Sums of squares for the gap of a 5-state chain with a matrix-product ground state

On an infinite chain with the states |0⟩, |1⟩, |2⟩, |3⟩, |4⟩, Ω has amplitudes ⋯A(s₁)A(s₂)⋯, where
A(0) = [[1,0,0], [0,−2,0], [0,0,−1]]
A(1) = [[1,0,0], [0,−1,0], [0,0,1]]
A(2) = [[0,0,2], [1,0,0], [0,−1,0]]
A(3) = [[0,1,0], [0,0,1], [−2,0,0]]
A(4) = [[0,0,1], [−1,0,0], [0,−1,0]]
In H = Σhᵢ, each h projects 2 adjacent sites on the kernel of their density matrix in Ω. Bound the bulk gap Δ.

All bounds are rounded outwards (lower ones down, upper ones up). The percentage width comes from the printed bounds.

The entries of A(s₁)A(s₂) give the 2-site states that occur in Ω:
(1,1): |00⟩ + |01⟩ + |10⟩ + |11⟩ − 4|23⟩ + |32⟩ − |34⟩ − 2|43⟩
(1,2): |03⟩ + |13⟩ − 2|22⟩ − 2|24⟩ − 2|30⟩ − |31⟩ − |42⟩ − |44⟩
(1,3): 2|02⟩ + |04⟩ + 2|12⟩ + |14⟩ − 2|20⟩ + 2|21⟩ + |33⟩ − |40⟩ + |41⟩
(2,1): −2|02⟩ + 2|04⟩ − |12⟩ + |14⟩ + |20⟩ + |21⟩ − 2|33⟩ − |40⟩ − |41⟩
(2,2): 4|00⟩ + 2|01⟩ + 2|10⟩ + |11⟩ + |23⟩ − |32⟩ − |34⟩ − |43⟩
(2,3): −2|03⟩ − |13⟩ + 2|22⟩ + |24⟩ − |30⟩ + |31⟩ − 2|42⟩ − |44⟩
(3,1): 2|03⟩ − 2|13⟩ − |22⟩ + |24⟩ − 2|30⟩ − 2|31⟩ − |42⟩ + |44⟩
(3,2): |02⟩ + |04⟩ − |12⟩ − |14⟩ + 2|20⟩ + |21⟩ − 2|33⟩ + 2|40⟩ + |41⟩
(3,3): |00⟩ − |01⟩ − |10⟩ + |11⟩ − |23⟩ − 4|32⟩ − 2|34⟩ − |43⟩
They span 9 of 25 dimensions. Products of length 2 span all 3×3 matrices and 3 sites have exactly 9 zero-energy states. So on any longer stretch those differ only by their end indices, and Ω is the infinite chain's only one. The range of h, split into the parts P that it does not mix, is the orthogonal complement, spanned by these vectors:
P₁: |01⟩ − |10⟩; |00⟩ − |01⟩ − |10⟩ + 2|11⟩ + |32⟩ + |43⟩; |00⟩ − 2|11⟩ − |23⟩ − |32⟩ + 2|34⟩; |00⟩ − 2|11⟩ − |23⟩ − |34⟩ + 2|43⟩; |10⟩ + 2|11⟩ − |23⟩ − |32⟩ + 2|34⟩ + 2|43⟩
P₂: |02⟩ − |21⟩ − |33⟩ − |40⟩; |04⟩ + |33⟩ + |40⟩ − |41⟩; |12⟩ − |14⟩ + |20⟩ − |40⟩; |04⟩ − |14⟩ − |21⟩ − |40⟩ + |41⟩; 2|14⟩ + |20⟩ + |33⟩ + |40⟩; |02⟩ − |04⟩ − 2|12⟩ + |14⟩ + |20⟩ + |21⟩ + |33⟩ − |40⟩
P₃: |03⟩ − |13⟩ − |24⟩ + |30⟩ + |31⟩ − |42⟩; |03⟩ + |13⟩ + |22⟩ + |24⟩ − |30⟩ + |42⟩ − |44⟩; |13⟩ − |22⟩ + 2|24⟩ − |44⟩; |24⟩ − |31⟩ + |42⟩ − 2|44⟩; |13⟩ + |22⟩ + |30⟩ − 2|31⟩ − |42⟩

The transfer map E(X) = ΣA(s)XA(s)ᵀ is [[2,1,5], [2,5,1], [4,2,2]] on X₁₁,X₂₂,X₃₃ and [[−3,1,1], [0,1,−2], [−2,−3,0]] on X₁₂,X₂₃,X₃₁ (likewise transposed). From (x − 3)²(x − 8)(x² + 5x + 8)²(x² − x − 8) = 0 its top eigenvalue is λ = 8, with left eigenvector L = diag(1, 1, 1) and right R = diag(1, 1, 1). The next in modulus is 3.37, so the correlation length is 1.16.

One site has density matrix [[6,2,0,0,0], [2,3,0,0,0], [0,0,6,0,2], [0,0,0,6,0], [0,0,2,0,3]]/24. A single mode Σₓe^(ikx)(Oₓ − ⟨O⟩)Ω is orthogonal to Ω, so Δ is at most its energy f/S, where f and S are the Fourier sums over all x of ⟨O₀†HOₓ⟩ and of the connected Cₓ = ⟨O₀†Oₓ⟩. The 9 best distinct bounds from the |s⟩⟨t|, with k the best multiple of π/2 or π/3 for each O:
O | ⟨O⟩ | C₀, C₁, C₂ | f | k | S | Δ ≤
|0⟩⟨0| | 1/4 | 3/16, 1/32, 7/512 | 0.218 + 0.00980 cos k | 0 | 19/64 | 0.768
|0⟩⟨1| | 1/12 | 17/144, 7/288, 13/4608 | 0.12577 + 0.0050866 cos k | 0 | 35/192 | 0.718
|0⟩⟨3| | 0 | 1/4, −1/48, 11/1536 | 0.2588 − 0.01141 cos k | π | 431/1408 | 0.883
|0⟩⟨4| | 0 | 1/8, −1/192, 1/192 | 0.1258 + 0.009348 cos k | π | 59/384 | 0.758
|2⟩⟨1| | 0 | 1/8, 1/96, −7/1536 | 0.1234 + 0.01513 cos k | π/2 | 947/7104 | 0.926
|2⟩⟨2| | 1/4 | 3/16, −1/64, 1/128 | 0.213 + 0.0147 cos k | π | 61/256 | 0.833
|3⟩⟨0| | 0 | 1/4, −1/48, 11/1536 | 0.260 − 0.0172 cos k | π | 431/1408 | 0.906
|3⟩⟨3| | 1/4 | 3/16, −1/64, 7/512 | 0.194 + 0.0122 cos k | π | 1/4 | 0.728
|3⟩⟨4| | 0 | 1/8, 5/192, 1/192 | 0.1228 + 0.02975 cos k | 0 | 439/2240 | 0.779
Optimizing a plane wave of one tensor B that replaces the A's on 1, 2, 3 sites (36, 180, 900 parameters, 6 s) gives Δ ≤ 0.185, 0.141, 0.137 at k = π.

Lower bounds. Let εₘ be the least nonzero level of m consecutive terms with open ends. Terms more than 1 apart commute, so their products are ≥ 0, and ‖h‖ ≤ 1. Squaring the block and adding its translates, as Knabe did, then gives Δ ≥ (mεₘ − 1)/(m − 1), which no length below makes positive. More flexibly, a semidefinite program makes Σᵢⱼhᵢhⱼ/(m − |i − j|) − γΣhᵢ/m + Y⊗1 − 1⊗Y ≥ 0 on the block, where Y acts on the excited states of m − 1 terms, within each class of strings that they connect. Over all translates Y cancels and only distant products are missing, so H² ≥ γH and Δ ≥ γ.
m | largest matrix | εₘ ≥ | unknowns in Y | γ | seconds
2 | 42 | 0.0340 | 51 | fails (≈ −0.58) | 0.05
3 | 209 | 0.0772 | 2301 | 0.0488 | 6

What mattered at m = 3. Each version of that inequality is limited by a worst block state (uncertified), whose products at distance 0, 1, … add up to about the best γ, in units of its energy. With Y = 0 it has 6, 53, 41% of its energy on successive terms, whereas Y forces equal shares.
version | % of its energy in the leading parts of h | products by distance | γ
Y = 0 | P₃: 36, P₂: 36, P₁: 28 | 1.000, −1.385, 0.060 | none
no products beyond distance 1 | P₂: 38, P₃: 33, P₁: 29 | 1.000, −1.248 | none
full | P₂: 38, P₃: 36, P₁: 26 | 1.0000, −1.0449, 0.0937 | 0.0488
The best trial state puts 19, 44, 37% of its energy in P₁, P₂, P₃.

So 0.0488 ≤ Δ ≤ 0.137, a width of 64% of the upper bound. A ring of 6 sites has gap 0.136 (uncertified).